Both bounds from the moments of r₁₂: a two-electron ion of nuclear charge 3 in five dimensions

In the 5D continuum, two particles around a fixed centre have, in scaled units of 9 hartrees,
H = p₁²/2 + p₂²/2 − 1/r₁ − 1/r₂ + V, with V = 1/(3r₁₂).
Bound the lowest energy E.

Final and intermediate bounds are rounded outwards (lower ones down, upper ones up), with their terms rounded in the safe direction and Δ down. Gaps come from the printed bounds.

1. The bare state. Without V the ground state is φ = exp(−r₁/2 − r₂/2), at −1/4, and the next level is 5/72 higher. That alone gives E ≥ −0.25. Convolving the two clouds gives u = r₁₂ the moments ⟨uᵏ⟩ = 2ᵏΓ(5/2 + k/2)Γ(6 + k/2)/(120Γ(5/2)), so
⟨1/u⟩ = 21/128, ⟨u⟩ = 231/32, ⟨u²⟩ = 60, ⟨u³⟩ = 9009/16, ⟨u⁴⟩ = 5880, ⟨u⁵⟩ = 135135/2.

2. Lower bounds. For any f(u), write ⟨f⟩φ as fφ plus a part orthogonal to φ. A state's overlap with the first is limited by its ⟨V⟩, and with the second by its excitation energy, through Cauchy–Schwarz. So E ≥ −1/4 + Δ whenever 0 < Δ < 5/72 and ⟨f⟩²/Δ ≥ ⟨f²/V⟩ + Var f/(5/72 − Δ).
f = 1 is Bazley's choice: ⟨1/V⟩ ≤ 21.657 allows Δ = 0.04617, so E ≥ −0.20383.
f = 1 − 0.03u: f² = 1 − 0.06u + 0.0009u², ⟨f⟩ ≥ 0.78343, ⟨f²/V⟩ ≤ 12.377 and Var f ≤ 0.007101. As 0.78343²/0.04828 ≥ 12.377 + 0.007101/(5/72 − 0.04828), E ≥ −0.20172.
f = 1 − 0.05u + 0.0012u²: f² = 1 − 0.1u + 0.0049u² − 0.00012u³ + 0.00000144u⁴, ⟨f⟩ ≥ 0.71106, ⟨f²/V⟩ ≤ 10.109 and Var f ≤ 0.007415. As 0.71106²/0.04833 ≥ 10.109 + 0.007415/(5/72 − 0.04833), E ≥ −0.20167.

3. Upper bounds. The trial state g(u)φ lies ⟨g′² + Vg²⟩/⟨g²⟩ above −1/4.
g = 1: E ≤ −1/4 + 0.054688 ≤ −0.19531.
g = 1 + 0.1u: g² = 1 + 0.2u + 0.01u² and g′² = 0.01, so E ≤ −1/4 + (0.01 + 0.14542)/3.0437 ≤ −0.19893.
g = 1 + 0.06u + 0.002u²: g² = 1 + 0.12u + 0.0076u² + 0.00024u³ + 0.000004u⁴ and g′² = 0.0036 + 0.00048u + 0.000016u², so E ≤ −1/4 + (0.008025 + 0.11853)/2.4809 ≤ −0.19898.

4. A local energy, for comparison. With ρ² = r₁² + r₂², ψ = φ·e^(0.0523ρ) has Hψ/ψ = −1/4 − 0.0523²/2 + 0.02615(r₁ + r₂)/ρ − 0.23535/ρ + V. Since ρ ≤ r₁ + r₂ and r₁₂ ≤ √2·ρ, E ≥ −1/4 − 0.0523²/2 + 0.02615 ≥ −0.22522.

Result: −0.20167 ≤ E ≤ −0.19898. Relative to the trial energy's rise above step 1, 0.05102, the gaps are 9.5% (constant f), 5.4% (linear f), 5.3% (quadratic f) and 51.4% (local energy).

Second case. Two particles around a fixed centre have, in scaled units of 16 hartrees,
H = p₁²/2 + p₂²/2 − 1/r₁ − 1/r₂ + V, with V = 1/(4r₁₂).

1. The bare state. As in the last case.

2. Lower bounds. Now E ≥ −1/4 + Δ whenever 0 < Δ < 5/72 and ⟨f⟩²/Δ ≥ ⟨f²/V⟩ + Var f/(5/72 − Δ).
f = 1 is Bazley's choice: ⟨1/V⟩ ≤ 28.875 allows Δ = 0.03463, so E ≥ −0.21537.
f = 1 − 0.04u: f² = 1 − 0.08u + 0.0016u², ⟨f⟩ ≥ 0.71125, ⟨f²/V⟩ ≤ 13.279 and Var f ≤ 0.01263. As 0.71125²/0.03701 ≥ 13.279 + 0.01263/(5/72 − 0.03701), E ≥ −0.21299.
f = 1 − 0.07u + 0.002u²: f² = 1 − 0.14u + 0.0089u² − 0.00028u³ + 0.000004u⁴, ⟨f⟩ ≥ 0.61468, ⟨f²/V⟩ ≤ 9.8156 and Var f ≤ 0.01140. As 0.61468²/0.03715 ≥ 9.8156 + 0.01140/(5/72 − 0.03715), E ≥ −0.21285.

3. Upper bounds. The trial state g(u)φ lies ⟨g′² + Vg²⟩/⟨g²⟩ above −1/4.
g = 1: E ≤ −1/4 + 0.041016 ≤ −0.20898.
g = 1 + 0.07u: g² = 1 + 0.14u + 0.0049u² and g′² = 0.0049, so E ≤ −1/4 + (0.0049 + 0.084859)/2.3046 ≤ −0.21105.
A quadratic term would gain less than 0.00007 (uncertified).

4. A local energy, for comparison. With ρ² = r₁² + r₂², ψ = φ·e^(0.0392ρ) has Hψ/ψ = −1/4 − 0.0392²/2 + 0.0196(r₁ + r₂)/ρ − 0.1764/ρ + V. Since ρ ≤ r₁ + r₂ and r₁₂ ≤ √2·ρ, E ≥ −1/4 − 0.0392²/2 + 0.0196 ≥ −0.23117.

Result: −0.21285 ≤ E ≤ −0.21105. Relative to the trial energy's rise above step 1, 0.03895, the gaps are 11.1% (constant f), 5.0% (linear f), 4.6% (quadratic f) and 51.7% (local energy).